Bounds on Be₂H⁷⁺ (isosceles triangle with apex angle 120°, R = 1.5 bohr) carried over from other molecules

Two electrons move in the continuum around fixed nuclei: Be(1) and Be(2) are each a distance R from H, at an angle of 120°, where R = 1.5. In atomic units Ĥ = h₁ + h₂ + 1/r₁₂, with h = −∇²/2 − 4/r_Be(1) − 1/r_H − 4/r_Be(2). Energies omit the nuclear repulsion, 2·4/1.5 + 16/2.598 ≈ 11.492. The point group is C2v, with Be(1) at (0, 1.30, −0.08), H at (0, 0, 0.67) and Be(2) at (0, −1.30, −0.08). How well do certified results for other charges and sizes bound the energy E of its lowest singlet and triplet, with no new integral?

Bounds are rounded outwards (lower ones down, upper ones up), with L/κ and its weighted sum rounded down and the cost of missing charge up. Percentages come from the printed numbers.

Let another molecule have the certified lower bound L, and fit on some of these centres when enlarged κ times. Scaling gives κT − ΣZ/r + 1/r₁₂ ≥ L/κ with its charges Z, where T is the kinetic energy. Averaging over equivalent placings shares those charges out. From a library of solved molecules of comparable charge and size, a linear program picks some, with weights w that use no more repulsion than Ĥ has (Σw ≤ 1), and leave a share t = 1 − Σwκ ≥ 0 of T. If charges totalling z are missing once w is rounded down, they and tT are bounded like a hydrogenic atom, which costs z²/t for singlets and 5z²/(8t) for triplets. Then E is at least Σ wL/κ less that cost. Each row names a molecule, its charges and the centres that it is put on, and κ is the first two centres' distance here over that in the molecule (rounded up if irrational).

singlets of diatomics | L | κ | Z at Be(1) | Z at H | L/κ | w
BLi⁶⁺ (5, 3) on Be(1), H | −24.434 | 1.5/2.5 = 0.6 | 2.5 | 3 | −40.724 | 0.116
N₂¹²⁺ (7, 7) on Be(1), H | −57.682 | 1.5/1.5 = 1 | 3.5 | 7 | −57.682 | 0.092
N₂¹²⁺ (7, 7) on Be(1), Be(2) | −57.682 | 2.598076/1.5 ≈ 1.73206 | 7 | 0 | −33.303 | 0.483
weighted sum |  | 0.99818498 | 3.993 | 0.992 | −26.1161 | 0.691

With z = 2·0.007 + 0.008 and t = 0.00181502, E ≥ −26.1161 − 0.2667 = −26.3828.

singlets of up to three centres | L | κ | Z at Be(1) | Z at H | L/κ | w
Li₂H⁵⁺ (3, 1, 3) on Be(1), H, Be(2) | −11.454 | 1.5/2 = 0.75 | 3 | 1 | −15.272 | 0.716
N₂¹²⁺ (7, 7) on Be(1), H | −57.682 | 1.5/1.5 = 1 | 3.5 | 7 | −57.682 | 0.04
N₂¹²⁺ (7, 7) on Be(1), Be(2) | −57.682 | 2.598076/1.5 ≈ 1.73206 | 7 | 0 | −33.303 | 0.243
weighted sum |  | 0.99789058 | 3.989 | 0.996 | −21.3347 | 0.999

With z = 2·0.011 + 0.004 and t = 0.00210942, E ≥ −21.3347 − 0.3205 = −21.6552. From above, the library's best singlet trial function for this shape, that of Li₂H⁵⁺ (3, 1, 3) on Be(1), H, Be(2), with κ = 0.75, has T ≤ 8.966, 1/r₁₂ ≤ 0.293 and Σ1/r ≥ 3.283 at Be(1)/Be(2) and 1.013 at H, so E ≤ 8.966/0.75² + (0.293 − 8·3.283 − 1.013)/0.75 ≤ −20.039.

triplets of diatomics | L | κ | Z at Be(1) | Z at H | L/κ | w
BH⁴⁺ (5, 1) on Be(1), H | −15.453 | 1.5/3 = 0.5 | 2.5 | 1 | −30.906 | 0.084
BLi⁶⁺ (5, 3) on Be(1), H | −19.815 | 1.5/2.5 = 0.6 | 2.5 | 3 | −33.025 | 0.292
B₂⁸⁺ (5, 5) on Be(1), Be(2) | −29.508 | 2.598076/2 ≈ 1.29904 | 5 | 0 | −22.716 | 0.584
NH⁶⁺ (7, 1) on Be(1), H | −30.191 | 1.5/2.5 = 0.6 | 3.5 | 1 | −50.319 | 0.039
weighted sum |  | 0.99923936 | 3.9965 | 0.999 | −27.4680 | 0.999

With z = 2·0.0035 + 0.001 and t = 0.00076064, E ≥ −27.4680 − 0.0526 = −27.5206.

triplets of up to three centres | L | κ | Z at Be(1) | Z at H | L/κ | w
Li₂H⁵⁺ (3, 1, 3) on Be(1), H, Be(2) | −11.454 | 1.5/2 = 0.75 | 3 | 1 | −15.272 | 0.696
B₃¹³⁺ (5, 5, 5) on Be(1), H, Be(2) | −42.277 | 1.5/1 = 1.5 | 5 | 5 | −28.185 | 0.06
B₂⁸⁺ (5, 5) on Be(1), Be(2) | −29.508 | 2.598076/2 ≈ 1.29904 | 5 | 0 | −22.716 | 0.242
weighted sum |  | 0.92636768 | 3.598 | 0.996 | −17.8177 | 0.998

With z = 2·0.402 + 0.004 and t = 0.07363232, E ≥ −17.8177 − 5.5416 = −23.3593. From above, the library's best triplet trial function for this shape, that of Li₂H⁵⁺ (3, 1, 3) on Be(1), H, Be(2), with κ = 0.75, has T ≤ 8.967, 1/r₁₂ ≤ 0.293 and Σ1/r ≥ 3.283 at Be(1)/Be(2) and 1.013 at H, so E ≤ 8.967/0.75² + (0.293 − 8·3.283 − 1.013)/0.75 ≤ −20.037.

Solving this system directly shows the losses. In brackets is each bound's distance from the direct upper bound, relative to the ionization energy (the ion's ground energy, from a separate trial function, less this level's upper bound: −10.221 + 20.042 = 9.821 for ¹A₁, −10.221 + 20.042 = 9.821 for ³B₂):

spin | direct enclosure | direct, without electron repulsion | carried lower bounds | carried upper bound
singlet | [−20.0421566, −20.0421346] | −20.450 (4.2%) | −26.3828 (65%), −21.6552 (16%) | −20.039 (0.032%)
triplet | [−20.04206408, −20.04205681] | −20.440 (4.1%) | −27.5206 (76%), −23.3593 (34%) | −20.037 (0.051%)